The total spin of the ground state of a Heisenberg magnet on the complete bipartite graph of 3 + 4 sites

Site i has spin sᵢ and spin vector Sᵢ (ħ = 1). How large can the total spin of a ground state be, and how much does a larger spin cost?
  (a) H = 4S₁·S₄ + 4S₁·S₅ + 4S₁·S₆ + 4S₁·S₇ + S₂·S₄ + S₂·S₅ + S₂·S₆ + S₂·S₇ + 4S₃·S₄ + 4S₃·S₅ + 4S₃·S₆ + 4S₃·S₇, with all spins 1
  (b) H = S₁·S₄ + S₁·S₅ + S₁·S₆ + S₁·S₇ + S₂·S₄ + S₂·S₅ + S₂·S₆ + S₂·S₇ + S₃·S₄ + S₃·S₅ + S₃·S₆ + S₃·S₇, with all spins 1/2
  (c) H = S₁·S₄ + S₁·S₅ + S₁·S₆ + S₁·S₇ + S₂·S₄ + S₂·S₅ + S₂·S₆ + S₂·S₇ + S₃·S₄ + S₃·S₅ + S₃·S₆ + S₃·S₇, with all spins 1
  (d) H = 3S₁·S₄ + 3S₁·S₅ + 3S₁·S₆ + 3S₁·S₇ + S₂·S₄ + 2S₂·S₅ + 2S₂·S₆ + S₂·S₇ + 3S₃·S₄ + 3S₃·S₅ + 3S₃·S₆ + 3S₃·S₇, with spin 2 on sites 1, 2 and 3; 1 on sites 4, 5, 6 and 7

(a) First take the state with
  S₁ + S₂ + S₃ (spin 3) and S₄ + S₅ + S₆ + S₇ (spin 4) coupled to spin 1 up, with scalar product −15 and ⟨S₁ᶻ⟩ = ⟨S₂ᶻ⟩ = ⟨S₃ᶻ⟩ = −1/2, ⟨S₄ᶻ⟩ = ⟨S₅ᶻ⟩ = ⟨S₆ᶻ⟩ = ⟨S₇ᶻ⟩ = 5/8
In a group of sites at its largest spin p, Sᵢ acts as sᵢ/p times the group's spin, and an inner bond gives sᵢsⱼ. The moments follow from a rule: if spins p and q are coupled to total spin S with Sᶻ = S, the first has the mean z component [S(S+1) + p(p+1) − q(q+1)]/(2S + 2). This gives ⟨H⟩ = 4·(−5/4) + 4·(−5/4) + 4·(−5/4) + 4·(−5/4) − 5/4 − 5/4 − 5/4 − 5/4 + 4·(−5/4) + 4·(−5/4) + 4·(−5/4) + 4·(−5/4) = −45.

If the spins of two groups of sites add up to p ≥ q, the scalar product of their spin vectors is at least −q(p + 1). Two groups of sites whose spins add up to p and q have, at total spin S, a scalar product of at least [S(S+1) − p(p+1) − q(q+1)]/2. When a block's field μ equals one of its allowed values of S, S(S+1)/2 − μS is least there. A multiplet of spin 2 or more has a member with Σᵢ Sᵢᶻ ≥ 2. On it, write H as the sum of the left sides in
  3(S₁ + S₃)·(S₄ + S₅ + S₆ + S₇) ≥ −3·2·5 = −30
  (S₁ + S₂ + S₃)·(S₄ + S₅ + S₆ + S₇) − 2(S₁ + S₂ + S₃ + S₄ + S₅ + S₆ + S₇)ᶻ ≥ (6 − 12 − 20)/2 − 4 = −17
  2Σᵢ Sᵢᶻ ≥ 4
The shared terms add up: 3 + 1 = 4 for S₁·S₄, S₁·S₅, S₁·S₆, S₁·S₇, S₃·S₄, S₃·S₅, S₃·S₆, S₃·S₇; −1·2 + 2 = 0 for S₁ᶻ, S₂ᶻ, S₃ᶻ, S₄ᶻ, S₅ᶻ, S₆ᶻ, S₇ᶻ. So its energy is at least −43.

Every ground state therefore has spin at most 1, and reaching spin 2 costs at least −43 + 45 = 2. Numerically (uncertified) the two energies are −45.000 and −41.899, so that is 64% of the true cost.

(b) First take the state with
  S₄ + S₅ + S₆ + S₇ (spin 2) and S₁ + S₂ + S₃ (spin 3/2) coupled to spin 1/2 up, with scalar product −9/2 and ⟨S₁ᶻ⟩ = ⟨S₂ᶻ⟩ = ⟨S₃ᶻ⟩ = −1/6, ⟨S₄ᶻ⟩ = ⟨S₅ᶻ⟩ = ⟨S₆ᶻ⟩ = ⟨S₇ᶻ⟩ = 1/4
This gives ⟨H⟩ = −3/8 − 3/8 − 3/8 − 3/8 − 3/8 − 3/8 − 3/8 − 3/8 − 3/8 − 3/8 − 3/8 − 3/8 = −9/2 = −4.5.

A multiplet of spin 3/2 or more has a member with Σᵢ Sᵢᶻ ≥ 3/2. On it, write H as the sum of the left sides in
  (S₁ + S₂ + S₃)·(S₄ + S₅ + S₆ + S₇) − (3/2)(S₁ + S₂ + S₃ + S₄ + S₅ + S₆ + S₇)ᶻ ≥ (15/4 − 15/4 − 6)/2 − 9/4 = −21/4
  (3/2)Σᵢ Sᵢᶻ ≥ 9/4
Here −1·(3/2) + 3/2 = 0 for S₁ᶻ, S₂ᶻ, S₃ᶻ, S₄ᶻ, S₅ᶻ, S₆ᶻ, S₇ᶻ. So its energy is at least −3.

Every ground state therefore has spin 1/2, and reaching spin 3/2 costs at least −3 + 9/2 = 3/2 = 1.5. Numerically the two energies are −4.500 and −3.000, so that is all of the true cost.

(c) First take the state with
  S₁ᶻ = S₂ᶻ = S₃ᶻ = −1, S₄ᶻ = S₅ᶻ = S₆ᶻ = S₇ᶻ = 1
A bond between separate factors of the state gives ⟨Sᵢᶻ⟩⟨Sⱼᶻ⟩. This gives ⟨H⟩ = −1 − 1 − 1 − 1 − 1 − 1 − 1 − 1 − 1 − 1 − 1 − 1 = −12.

A multiplet of spin 3 or more has a member with Σᵢ Sᵢᶻ ≥ 3. On it, write H as the sum of the left sides in
  (S₁ + S₂ + S₃)·(S₄ + S₅ + S₆ + S₇) − 3(S₁ + S₂ + S₃ + S₄ + S₅ + S₆ + S₇)ᶻ ≥ (12 − 12 − 20)/2 − 9 = −19
  3Σᵢ Sᵢᶻ ≥ 9
Here −1·3 + 3 = 0 for S₁ᶻ, S₂ᶻ, S₃ᶻ, S₄ᶻ, S₅ᶻ, S₆ᶻ, S₇ᶻ. So its energy is at least −10.

Every ground state therefore has spin at most 2, and reaching spin 3 costs at least −10 + 12 = 2. Numerically the two energies are −15.000 and −10.000, so that is 40% of the true cost.

(d) First take the state with
  S₁ + S₂ + S₃ (spin 6) and S₄ + S₅ + S₆ + S₇ (spin 4) coupled to spin 2 up, with scalar product −28 and ⟨S₁ᶻ⟩ = ⟨S₂ᶻ⟩ = ⟨S₃ᶻ⟩ = 14/9, ⟨S₄ᶻ⟩ = ⟨S₅ᶻ⟩ = ⟨S₆ᶻ⟩ = ⟨S₇ᶻ⟩ = −2/3
This gives ⟨H⟩ = 3·(−7/3) + 3·(−7/3) + 3·(−7/3) + 3·(−7/3) − 7/3 + 2·(−7/3) + 2·(−7/3) − 7/3 + 3·(−7/3) + 3·(−7/3) + 3·(−7/3) + 3·(−7/3) = −70.

A multiplet of spin 3 or more has a member with Σᵢ Sᵢᶻ ≥ 3. On it, write H as the sum of the left sides in
  −S₂ᶻ ≥ −2
  (1/2)[S₂·S₅ − 2(S₂ + S₅)ᶻ] ≥ (1/2)[(6 − 6 − 2)/2 − 4] = −5/2
  (1/2)[S₂·S₆ − 2(S₂ + S₆)ᶻ] ≥ −5/2
  (1/2)[(S₁ + S₃)·(S₄ + S₅ + S₇) − 2(S₁ + S₃ + S₄ + S₅ + S₇)ᶻ] ≥ (1/2)[(6 − 20 − 12)/2 − 4] = −17/2
  (1/2)[(S₁ + S₃)·(S₄ + S₆ + S₇) − 2(S₁ + S₃ + S₄ + S₆ + S₇)ᶻ] ≥ −17/2
  (S₁ + S₃)·(S₄ + S₅ + S₆ + S₇) − (S₁ + S₃ + S₄ + S₅ + S₆ + S₇)ᶻ ≥ (2 − 2·20)/2 − 1 = −20
  (S₁ + S₂ + S₃)·(S₄ + S₅ + S₆ + S₇) − 3(S₁ + S₂ + S₃ + S₄ + S₅ + S₆ + S₇)ᶻ ≥ (12 − 42 − 20)/2 − 9 = −34
  (1/2)(S₅ + S₆)·(S₁ + S₂ + S₃) ≥ −(1/2)·2·7 = −7
  6Σᵢ Sᵢᶻ ≥ 18
Here −1 − (1/2)·2 − (1/2)·2 − 1·3 + 6 = 0 for S₂ᶻ; 1/2 + 1 + 1/2 = 2 for S₂·S₅, S₂·S₆; −(1/2)·2 − (1/2)·2 − 1 − 1·3 + 6 = 0 for S₅ᶻ, S₆ᶻ, S₁ᶻ, S₃ᶻ, S₄ᶻ, S₇ᶻ; 1/2 + 1/2 + 1 + 1 = 3 for S₁·S₄, S₁·S₇, S₃·S₄, S₃·S₇; 1/2 + 1 + 1 + 1/2 = 3 for S₁·S₅, S₃·S₅, S₁·S₆, S₃·S₆. So its energy is at least −67.

Every ground state therefore has spin at most 2, and reaching spin 3 costs at least −67 + 70 = 3. Numerically the two energies are −70.456 and −63.516, so that is 43% of the true cost.